15 free fermions in a polyomino of 13 squares

· · A B C D E
· F G H · · ·
I J K L · · ·
M · · · · · ·

A to M are unit squares. Spinless fermions fill the lowest 15 levels λₙ of the continuum −∇² in their union, which has hard walls. Bound each level and the total energy. Which level is sin πx sin πy?

Bounds are rounded outwards (lower ones down, upper ones up). Gaps and percentages come from the printed bounds.

With area 13, the Li–Yau bound on the sum is 2π×15²/13 ≥ 108.7. Cutting the region into rectangles, and freeing each side that isn't entirely wall, lowers every level. A rectangle's levels are π² times the sum of (half-waves/length)² along x and y:

piece | size | hard on | levels/π²
AB | 2×1 | left, top | (1/4)² + (1/2)² = 5/16; (3/4)² + (1/2)² = 13/16; too high: (5/4)² + (1/2)² = 29/16
CDE | 3×1 | right, bottom, top | (1/6)² + 1 = 37/36; (1/2)² + 1 = 5/4; (5/6)² + 1 = 61/36; too high: (7/6)² + 1 = 85/36
FGHJKL | 3×2 | right, bottom | (1/6)² + (1/4)² = 13/144; (1/2)² + (1/4)² = 5/16; (1/6)² + (3/4)² = 85/144; (5/6)² + (1/4)² = 109/144; (1/2)² + (3/4)² = 13/16; (5/6)² + (3/4)² = 181/144; (7/6)² + (1/4)² = 205/144; (1/6)² + (5/4)² = 229/144; too high: (1/2)² + (5/4)² = 29/16
IM | 1×2 | left, bottom, top | (1/2)² + (1/2)² = 1/2; (1/2)² + 1 = 5/4; too high: (1/2)² + (3/2)² = 5/2

Hard partitions raise every level:

piece | size | levels/π²
ABCDE | 5×1 | (1/5)² + 1 = 26/25; (2/5)² + 1 = 29/25; (3/5)² + 1 = 34/25; (4/5)² + 1 = 41/25; 1 + 1 = 2; too high: (6/5)² + 1 = 61/25
FGHJKL | 3×2 | (1/3)² + (1/2)² = 13/36; (2/3)² + (1/2)² = 25/36; (1/3)² + 1 = 10/9; 1 + (1/2)² = 5/4; (2/3)² + 1 = 13/9; 1 + 1 = 2; (4/3)² + (1/2)² = 73/36; (1/3)² + (3/2)² = 85/36; too high: (2/3)² + (3/2)² = 97/36
IM | 1×2 | 1 + (1/2)² = 5/4; 1 + 1 = 2; too high: 1 + (3/2)² = 13/4

Crouzeix–Raviart levels μₙ on triangles of diameter at most h give 1/λₙ ≤ 1/μₙ + (0.1893h)² (Liu). This proves λ₁₇ ≥ 23.2, which lets the Lehmann–Goerisch method turn 16 piecewise polynomial Ritz functions into lower bounds. Level by level, there are four lower bounds and two upper ones:

n | ≥ cut | ≥ enclosing 7×4 box | ≥ Liu | ≥ Lehmann | ≤ Ritz | ≤ partitioned
1 | 0.89 | 0.81 | 2.65 | 2.67127 | 2.67128 | 3.57
2 | 3.08 | 1.42 | 5.20 | 5.24578 | 5.24580 | 6.86
3 | 3.08 | 2.42 | 6.87 | 6.94099 | 6.94101 | 10.27
4 | 4.93 | 2.66 | 8.79 | 8.93894 | 8.93901 | 10.97
5 | 5.82 | 3.27 | 9.86 | 10.00744 | 10.00751 | 11.45
6 | 7.47 | 3.83 | 10.84 | 10.95734 | 10.95739 | 12.34
7 | 8.01 | 4.28 | 11.52 | 11.64270 | 11.64276 | 12.34
8 | 8.01 | 5.65 | 12.34 | 12.50314 | 12.50320 | 13.43
9 | 10.14 | 5.69 | 13.10 | 13.28596 | 13.28602 | 14.26
10 | 12.33 | 5.75 | 14.10 | 14.30133 | 14.30141 | 16.19
11 | 12.33 | 6.35 | 16.06 | 16.32922 | 16.32935 | 19.74
12 | 12.40 | 7.36 | 17.54 | 17.85820 | 17.85840 | 19.74
13 | 14.05 | 7.50 | 19.12 | 19.46844 | 19.46980 | 19.74
14 | 15.69 | 7.86 | 19.31 | 19.63010 | 19.63168 | 20.02
15 | 16.72 | 8.77 | 19.35 | 19.73918 | 19.73922 | 23.31

Below, bracketing sums the cut and partitioned columns, and the finer Liu row and the last row sum theirs. The other rows are separate runs. Rows with a polynomial degree use Lehmann–Goerisch and Ritz, on meshes that are plain or graded towards the re-entrant corners. Liu's totals are compared with the last upper bound.

method | size | total ≥ | total ≤ | gap/upper | time
bracketing | 4 and 3 pieces | 134 | 215 | 38% | –
Liu, h = 0.50 | 290 edges | 154.6 | – | 18% | 30 ms
Liu, h = 0.13 | 4904 edges | 186.6 | – | 1.5% | 0.4 s
degree 2 | 83 functions | no bound, as Ritz value 16 is 25.80 | 204.8 | – | 4 ms
degree 3 | 202 functions | 185.3 | 190.6 | 2.8% | 10 ms
degree 3, graded | 610 functions | 187.9 | 190.1 | 1.2% | 30 ms
degree 5, graded | 2916 functions | 189.5200 | 189.5239 | 0.0021% | 0.1 s

The function sin πx sin πy vanishes on every grid line, so 2π² = 19.739… is an exact level. Only the enclosure of λ₁₅ contains it, and λ₁₆ ≥ 22.05148, so it is that level, and simple. It has 13 nodal domains, where Courant's theorem allows 15.